Delsarte–Yudin bounds for 20 particles on a circle with the harmonic contact repulsion max(0, 1 − r/0.8)²

N = 20 classical particles lie on the unit circle in ℝ², and r is the chord between two. The energy E sums max(0, 1 − r/0.8)² over all 190 pairs, and E₀ is its minimum. Particles may coincide.

Bounds are rounded outwards (lower ones down, upper ones up). Gaps and the slack on the trial come from the printed bounds.

Write max(0, 1 − r/0.8)² as f(t), with t = x·y = 1 − r²/2. For a pair at the angle θ put P_k(t) = cos kθ. By the addition theorem, each structure factor S_k = 1 + (1/10) Σ_pairs P_k(t) is a sum of squares. For h = Σ c_k P_k,
E = 200 c₀ − 10 h(1) + Σ_pairs (f − h) + 10 Σ_(k≥1) c_k S_k,
so E₀ ≥ 200 c₀ − 10 h(1) if h ≤ f and c₁, c₂, … ≥ 0. Numerically f = 0.0856 + 0.166 P₁ + 0.150 P₂ + 0.127 P₃ + 0.101 P₄ + 0.0747 P₅ + 0.0524 P₆ + 0.0355 P₇ + 0.0242 P₈ + … No coefficient with 1 ≤ k ≤ 20 is below −10⁻⁵.

Linear programs find h, and interval arithmetic proves h ≤ f. The dual optimum (uncertified) gives a particle w partners at each contact point t, and its first negative S_k shows the least degree worth trying next. Up to degree 3 nothing beats h = 0 noticeably.
degree | t (w) with w ≥ 0.01 | f(t) | lower bound | next S_k ≤ −0.002 (k ≤ 30) | seconds
4 | −1 (3.9), −0.327 (7.8), 0.765 (7.2) | 0, 0, 0.02 | 1.45 | S₅ = −18 | 0.08
5 | −0.869 (6.6), −0.023 (6.5), 0.826 (5.9) | 0, 0, 0.069 | 4.05 | S₆ = −17 | 0.08
7 | −0.925 (4.9), −0.395 (4.9), 0.355 (4.8), 0.889 (4.3) | 0, 0, 0, 0.169 | 7.23 | S₈ = −17 | 0.06
9 | −0.954 (3.9), −0.616 (3.8), −0.074 (3.7), 0.435 (2.8), 0.71 (2.1), 0.931 (2.8) | 0, 0, 0, 0, 0.002, 0.287 | 8.167 | S₁₀ = −11 | 0.07
12 | −1 (1.5), …, −0.139 (3), 0.326 (3), 0.713 (2.9), 0.94 (2.5) | 0, …, 0, 0, 0.003, 0.321 | 8.223 | S₁₃ = −15 | 0.09
30 | −1 (0.84), …, 0.727 (1.7), 0.795 (0.26), 0.876 (1.1), 0.955 (1.7) | 0, …, 0.006, 0.04, 0.143, 0.391 | 8.4056 | – | 0.2

The best of 300 descents has, numerically, the same distances around every particle. Its pairs lie at t = −1 (×10), −0.951 (×20), −0.809 (×20), −0.588 (×20), −0.309 (×20), 0 (×20), 0.309 (×20), 0.588 (×20), 0.809 (×20), 0.951 (×20), where f = 0, 0, 0, 0, 0, 0, 0, 0, 0.05174, 0.3708 (at the unrounded t). Its S_k start 0, 0, 0, 0, 0, 0, 0, 0. Its verified energy gives 8.4056 ≤ E₀ ≤ 8.4503. Random positions average 16.261, so the correlation energy (the amount that the upper bound saves) is 7.811. Relative to the correlation energy, the gap is 90% at degree 4, 56% at 5, 16% at 7, 3.6% at 9, 2.9% at 12 and 0.57% at 30.

A short certificate is exactly
h = 0.0729 + 0.1414 P₁ + 0.1268 P₂ + 0.105 P₃ + 0.0798 P₄ + 0.055 P₅ + 0.0338 P₆ + 0.0179 P₇ + 0.0077 P₈ + 0.0022 P₉,
with h ≤ f proved on 26 subintervals. It has h(1) = 0.6425 against f(1) = 1, so E₀ ≥ 8.155. Its slack on the trial is 0.295. From unrounded values, the S_k supply under 0.1% of that. The table shares out the rest, assigning the trial's pairs to the nearest local minimum of f − h.
t | P₁, P₂, P₃, P₄, P₅, P₆, P₇, P₈, P₉ | f | h | pairs | share of slack
−0.959 | −0.959, 0.839, −0.651, 0.409, −0.134, −0.153, 0.426, −0.665, 0.85 | 0 | −0.00010 | 50 | 6.8%
−0.622 | −0.622, −0.226, 0.903, −0.898, 0.213, 0.632, −1, 0.612, 0.239 | 0 | −0.00007 | 20 | 0.7%
−0.077 | −0.077, −0.988, 0.229, 0.953, −0.376, −0.895, 0.514, 0.816, −0.639 | 0 | −0.00004 | 40 | 6.5%
0.438 | 0.438, −0.616, −0.978, −0.24, 0.767, 0.913, 0.032, −0.884, −0.807 | 0 | −0.00013 | 20 | 5.8%
0.71 | 0.71, 0.008, −0.698, −1, −0.721, −0.025, 0.687, 0.999, 0.733 | 0.00231 | 0.00230 | 40 | 55.0%
0.931 | 0.931, 0.734, 0.435, 0.076, −0.293, −0.622, −0.865, −0.988, −0.976 | 0.28692 | 0.28691 | 20 | 25.2%

The same h gives E₀ ≥ 0.03645N² − 0.32125N for every N.
N | lower | upper
18 | 6.027 | 6.143
19 | 7.054 | 7.254
20 | 8.155 | 8.4503
21 | 9.328 | 9.720
22 | 10.574 | 11.054